Cutting a seven-site cluster with 14 bonds into fragments: lower bounds in the Hubbard model

The seven sites have one orbital each, and the 14 bonds are 1–2–3–4–5–6, 1–4, 1–5, 1–6, 1–7, 2–4, 2–6, 3–5, 3–6 and 3–7. The Hamiltonian is H = −t Σ hᵢⱼ + U Σ nᵢ↑nᵢ↓, where hᵢⱼ = Σσ (c†ᵢσ cⱼσ + h.c.) hops along a bond. Here t = 1 and U = 4, so energies are in units of t.

We bound E₀, the lowest energy of this finite lattice model with seven electrons, using interacting pieces of at most six sites.

Bounds are rounded outwards (lower ones down, upper ones up, after a tiny safety margin that can shift even round values), unless marked “about”. Gaps and percentages come from the printed numbers.

From above, the best determinant found gives −4.246 and a Lanczos vector of spin 1/2 over 1225 determinants gives E₀ ≤ −4.762, with a hopping energy of −7.53. For a lower bound, put xᵢ = nᵢ − 1 and qᵢ = xᵢ²/2. Since Σxᵢ = 0, the on-site terms equal 4Σqᵢ, and any multiple μΣxᵢ can be subtracted. If H is cut into pieces, E₀ is at least the sum of their lowest eigenvalues, each taken over all electron numbers N and spins S (Anderson's bound).

Start with the bonds. Each term is shared equally among those of the 14 pieces that contain it. Here μ = 0. Like pieces share a row.

piece | how many | N, S | energy ≥
−h₁₂ + 0.8q₁ + q₂ | 8 | 2, 0 | −1.60001
−h₁₇ + 0.8q₁ + 2q₇ | 2 | 2, 0 | −1.41897
−h₂₄ + q₂ + q₄ | 4 | 2, 0 | −1.56156

So E₀ ≥ −8×1.60001 − 2×1.41897 − 4×1.56156 = −21.88426. The pieces' ground states disagree: ⟨q₁⟩ is 0.167 in {1, 7} but 0.195 in {1, 6} (the symmetry-averaged trial state has 0.096). Moving a little of a term to the piece where it contributes the higher energy raises the sum.

The next table tunes the shares, then adds a free-electron piece that spans the whole graph (its minimum is −Σ|one-electron levels|), and then lets overlapping pieces trade terms Sᵢ·Sⱼ, xᵢxⱼ and longer hops that cancel in the sum. Each entry has its own tuned μ.

pieces | how many | sites in each | equal | tuned | free piece | trades | gap/hopping energy | seconds
bonds | 14 | 2 | −21.885 | −21.862 | −8.376 | −8.376 | 48% | 0.3
stars (a site and its neighbours) | 7 | 3–6 | −7.149 | −6.410 | −6.008 | −5.895 | 15% | 4.6
connected triples | 29 | 3 | −13.233 | −9.743 | −7.431 | −7.267 | 33% | 1.2
triangles and squares | 15 | 3–4 | −9.870 | −9.210 | −7.396 | −6.575 | 24% | 0.9
connected sets of four | 31 | 4 | −9.647 | −7.917 | −6.862 | −6.481 | 23% | 2.2
fused triangles and squares (joined in pairs where they share two or more sites) | 5 | 6 | −5.877 | −5.353 | −5.353 | −5.067 | 4.1% | 9.2

For the fused triangles and squares, the three steps remove 47%, 0% and 26% of the equal shares' gap. Without the free piece, the tuned bonds, connected triples and triangles and squares do worse than simply dropping U, which gives about −9.09.

Here is a whole certificate on the fused triangles and squares, with the shares from the column “tuned” rounded. Here μ = 0.4. Copies are images under the symmetries of H. A piece's slack is its mean in the symmetry-averaged trial state less its bound.

piece | copies | N, S | energy ≥ | slack
−0.65(h₁₂ + h₁₄ + h₁₅ + h₁₆ + h₂₃ + h₃₄ + h₃₅ + h₃₆) − 0.9(h₂₄ + h₂₆ + h₄₅ + h₅₆) + 1.8(q₁ + q₃) + 3.4(q₂ + q₄ + q₅ + q₆) − 0.4(x₂ + x₄ + x₅ + x₆) | 1 | 6, 0 | −3.045 | 0.364
−0.1(h₁₂ + h₁₅ + h₂₃ + h₃₅) − 0.15(h₁₄ + h₃₄) − 0.25(h₁₇ + h₃₇) − 0.05(h₂₄ + h₄₅) + 0.55(q₁ + q₃) + 0.05(q₂ + q₅) + 0.5q₄ + q₇ − 0.1(x₁ + x₃ + x₇) | 4 | 6, 0 | −0.583 | 0.063

So E₀ ≥ −3.045 − 4×0.583 = −5.377. The slacks of all copies add up to 0.616, which is this certificate's gap up to rounding, and 59% of that lies in the piece on {1, 2, 3, 4, 5, 6}. The best entry in the table of all the cuts gives −5.067 ≤ E₀ ≤ −4.762.